Building Bazley's bound for ¹Σ⁺, ³Σ⁺ and ³Π in BH₃⁶⁺ (line with spacings R, 3R/2 and R, R = 1.25 bohr)

Two electrons move in the continuum around fixed nuclei: H(1), B, H(2) and H(3) lie on a line in that order, with spacings R, 3R/2 and R, where R = 1.25. In atomic units Ĥ = h₁ + h₂ + 1/r₁₂, with h = −∇²/2 − 1/r_H(1) − 5/r_B − 1/r_H(2) − 1/r_H(3). Energies omit the nuclear repulsion, 1/1.25 + 5/1.25 + 5/1.875 + 1/3.125 + 5/3.125 + 1/4.375 ≈ 9.615. The point group is C∞v, of whose rotations about the z axis only multiples of 45° are used to sort the states. In each of the sectors ¹Σ⁺ (totally symmetric), ³Σ⁺ and ³Π (transforming like x), the levels are E₀ ≤ E₁ ≤ …, with each multiplet counted once. Which configurations carry the lower bound on E₀?

Bounds are rounded outwards (lower ones down, upper ones up). Gaps and percentages come from the printed numbers.

The states of h below −1.44 are counted by the eigenvalues above 1 of its Birman–Schwinger kernel. Expanding that in 2024 Sturmians, with a bound on the rest, shows that eigenvalue number 32 is at most 0.991, so there are only 31: 11×σ + 6×π + 3×δ + φ. Gaussian orbitals |i⟩ approximate those, and 7×σ + 3×π + δ more, marked °, allow for correlation. Bounds on their residuals prove h ≥ Σ eᵢ|i⟩⟨i| − 1.44(1 − P), where P projects on all 46. These are the main ones used below, with their radius about the centre of charge, their mean inverse distance from each kind of centre (which shows where they sit) and their e:

orbital | √⟨r²⟩ | ⟨1/r_H(1)⟩ | ⟨1/r_B⟩ | ⟨1/r_H(2)⟩ | ⟨1/r_H(3)⟩ | e
1σ | 0.584 | 0.80 | 5.01 | 0.53 | 0.32 | −14.169
2σ | 1.37 | 1.30 | 1.23 | 0.49 | 0.29 | −5.084
3σ | 1.21 | 0.60 | 1.21 | 0.79 | 0.40 | −4.782
1π | 1.14 | 0.70 | 1.30 | 0.50 | 0.31 | −4.633
4σ | 1.9 | 0.40 | 0.67 | 1.25 | 0.82 | −3.559
5σ | 2.0 | 0.97 | 0.74 | 0.47 | 0.39 | −2.913
2π | 1.8 | 0.53 | 0.63 | 0.61 | 0.40 | −2.831
6σ | 2.6 | 0.61 | 0.64 | 0.43 | 0.42 | −2.534
3π | 2.4 | 0.54 | 0.66 | 0.38 | 0.28 | −2.497
7σ | 2.5 | 0.33 | 0.58 | 0.59 | 0.81 | −2.346
10σ | 3.9 | 0.40 | 0.39 | 0.32 | 0.33 | −1.562
6π | 4.0 | 0.36 | 0.40 | 0.26 | 0.21 | −1.532
12σ° | 2.0 | 0.58 | 1.03 | 0.56 | 0.41 | −1.257
7π° | 2.2 | 0.65 | 1.01 | 0.43 | 0.31 | −0.975
14σ° | 2.7 | 0.84 | 0.98 | 0.46 | 0.26 | −0.558
8π° | 1.9 | 0.65 | 1.33 | 0.50 | 0.31 | −0.226
9π° | 0.83 | 0.78 | 3.34 | 0.53 | 0.32 | 3.304
18σ° | 0.82 | 0.86 | 7.89 | 0.52 | 0.32 | 8.949

Without repulsion a configuration has its bare energy, the sum of its e. A state with an electron outside P is only known to lie above −14.169 − 1.44 = −15.609, a ceiling on every bound from these orbitals. Bazley's projection restores part of the repulsion: by Cauchy–Schwarz, 1/r₁₂ is at least the operator that is (Q r₁₂ Q)⁻¹ on a set Q of configurations and 0 elsewhere, so that replacement lowers every level. A bound is set either by an eigenvalue of the matrix inside Q or by something left outside. Q starts from the lowest configuration. Each later step adds the lowest one outside if that holds the bound down, and otherwise the one that gains most at that step. The first few give a certificate: with their bare energies D on a diagonal and a rounded matrix M ≥ Q r₁₂ Q, completing squares in D + M⁻¹ − x leaves as many negative ones as there are eigenvalues below x. That is done with the exact M⁻¹ and shown rounded, without terms under 0.0005, and rounding M and x can leave it a little below the table's row for the same configurations. The conclusions use each table's last row, and not these short certificates.

¹Σ⁺ has 18·19/2 (σ⊗σ) + 9·10/2 (π⊗π) + 4·5/2 (δ⊗δ) + 1·2/2 (φ⊗φ) = 227 configurations. From above, 128 correlated Gaussians give −25.3391, which leaves 2.9989 to recover from bare (1σ)².

added to Q | its bare energy | bound set by | E₀ ≥ | recovered
(1σ)² | −14.169 − 14.169 = −28.338 | Q's matrix | −26.051 | 76.3%
1σ 3σ | −14.169 − 4.782 = −18.951 | Q's matrix | −25.998 | 78.0%
1σ 18σ° | −14.169 + 8.949 = −5.220 | Q's matrix | −25.934 | 80.2%
1σ 4σ | −14.169 − 3.559 = −17.728 | Q's matrix | −25.918 | 80.7%
1σ 7σ | −14.169 − 2.346 = −16.515 | Q's matrix | −25.898 | 81.4%
1σ 12σ° | −14.169 − 1.257 = −15.426 | Q's matrix | −25.867 | 82.4%
1σ 14σ° | −14.169 − 0.558 = −14.727 | Q's matrix | −25.845 | 83.1%
all 227 |  | Q's matrix | −25.566 | 92.4%

For the first three, with x = −25.941:

rows of M | rows of M⁻¹, to four decimals | diagonal of D + M⁻¹ − x
0.438  −0.117  −0.074 | 2.4118  0.2456  0.3734 | 0.0148
−0.117  1.251  −0.067 | 0.2456  0.8299  0.1413 | 7.8199
−0.074  −0.067  0.522 | 0.3734  0.1413  1.9868 | 22.7078

The quadratic form is about 22.708(v₃ + 0.016v₁ + 0.006v₂)² + 7.819(v₂ + 0.031v₁)² + 0.0011v₁². Outside Q nothing is below 1σ 2σ at −19.253, so E₀ ≥ −25.941, against the table's −25.934.

³Σ⁺ has 18·17/2 (σ⊗σ) + 9·8/2 (π⊗π) + 4·3/2 (δ⊗δ) = 195 configurations. From above, 256 correlated Gaussians give −18.1984, which leaves 1.0546 to recover from bare 1σ 2σ.

added to Q | its bare energy | bound set by | E₀ ≥ | recovered
1σ 2σ | −14.169 − 5.084 = −19.253 | 1σ 3σ | −18.951 | 28.6%
1σ 3σ | −14.169 − 4.782 = −18.951 | Q's matrix | −18.338 | 86.8%
1σ 6σ | −14.169 − 2.534 = −16.703 | Q's matrix | −18.323 | 88.2%
1σ 5σ | −14.169 − 2.913 = −17.082 | Q's matrix | −18.306 | 89.8%
1σ 14σ° | −14.169 − 0.558 = −14.727 | Q's matrix | −18.299 | 90.5%
1σ 10σ | −14.169 − 1.562 = −15.731 | Q's matrix | −18.293 | 91.0%
1σ 4σ | −14.169 − 3.559 = −17.728 | Q's matrix | −18.287 | 91.6%
all 195 |  | Q's matrix | −18.227 | 97.3%

For the first three, with x = −18.325:

rows of M | rows of M⁻¹, to four decimals | diagonal of D + M⁻¹ − x
1.094  −0.005  −0.232 | 0.9339  −0.0101  0.0937 | 0.0059
−0.005  1.270  0.187 | −0.0101  0.7969  −0.0649 | 0.1709
−0.232  0.187  2.333 | 0.0937  −0.0649  0.4431 | 2.0651

The quadratic form is about 2.065(v₃ + 0.045v₁ − 0.031v₂)² + 0.169(v₂ − 0.042v₁)² + 0.0013v₁². Outside Q nothing is below 1σ 4σ at −17.728, so E₀ ≥ −18.325, against the table's −18.323.

³Π has 18·9 (σ⊗π) + 9·4 (π⊗δ) + 4·1 (δ⊗φ) = 202 configurations. From above, 256 correlated Gaussians give −17.6865, which leaves 1.1155 to recover from bare 1σ 1π.

added to Q | its bare energy | bound set by | E₀ ≥ | recovered
1σ 1π | −14.169 − 4.633 = −18.802 | Q's matrix | −17.835 | 86.7%
1σ 3π | −14.169 − 2.497 = −16.666 | Q's matrix | −17.806 | 89.3%
1σ 7π° | −14.169 − 0.975 = −15.144 | Q's matrix | −17.797 | 90.1%
1σ 6π | −14.169 − 1.532 = −15.701 | Q's matrix | −17.787 | 91.0%
1σ 9π° | −14.169 + 3.304 = −10.865 | Q's matrix | −17.779 | 91.7%
1σ 8π° | −14.169 − 0.226 = −14.395 | Q's matrix | −17.771 | 92.4%
3σ 1π | −4.782 − 4.633 = −9.415 | Q's matrix | −17.766 | 92.9%
all 202 |  | Q's matrix | −17.712 | 97.7%

For the first three, with x = −17.799:

rows of M | rows of M⁻¹, to four decimals | diagonal of D + M⁻¹ − x
1.035  −0.303  −0.115 | 1.0207  0.1543  0.0842 | 0.0177
−0.303  2.121  −0.214 | 0.1543  0.5006  0.0699 | 1.6336
−0.115  −0.214  1.786 | 0.0842  0.0699  0.5737 | 3.2287

The quadratic form is about 3.229(v₃ + 0.026v₁ + 0.022v₂)² + 1.632(v₂ + 0.093v₁)² + 0.0013v₁². Outside Q nothing is below 1σ 2π at −17.000, so E₀ ≥ −17.799, against the table's −17.797.

Taking out of the full Q every configuration with an orbital of one symmetry lowers the bounds by:

orbitals | ¹Σ⁺ | ³Σ⁺ | ³Π
σ | 2.772 (to bare (1σ)²) | 1.026 (to bare 1σ 2σ) | 1.090 (to bare 1σ 1π)
π | 0.088 | 0.010 | 1.090 (to bare 1σ 1π)
δ | 0.002 | under 0.001 | 0.012
φ | under 0.001 | unused | under 0.001

The full bounds took 32 s. In the vector that attains each (uncertified), the slack comes from the projected repulsion and from replacing h by e. Those two parts reach from the unrounded bound up to that vector's own true energy, and so need not add up to the gap to the Gaussians' upper bound. That gap is also given relative to the ionization energy (the ion's ground energy, from a separate trial function, less this level's upper bound: −14.154 + 25.339 = 11.185 for ¹Σ⁺, −14.154 + 18.198 = 4.044 for ³Σ⁺, −14.154 + 17.686 = 3.532 for ³Π).

sector | leading weights | true − projected repulsion | ⟨h₁ + h₂⟩ − bare | gap
¹Σ⁺ | (1σ)² 0.992, 1σ 3σ 0.0034 | 2.8828 − 2.6751 = 0.2077 | 0.0346 | 0.2269 (2.0%)
³Σ⁺ | 1σ 2σ 0.974, 1σ 4σ 0.0075, 1σ 5σ 0.0071 | 0.9746 − 0.9683 = 0.0063 | 0.0232 | 0.0286 (0.71%)
³Π | 1σ 1π 0.974, 1σ 3π 0.018, 1σ 2π 0.0023 | 1.0337 − 1.0251 = 0.0086 | 0.0184 | 0.0255 (0.72%)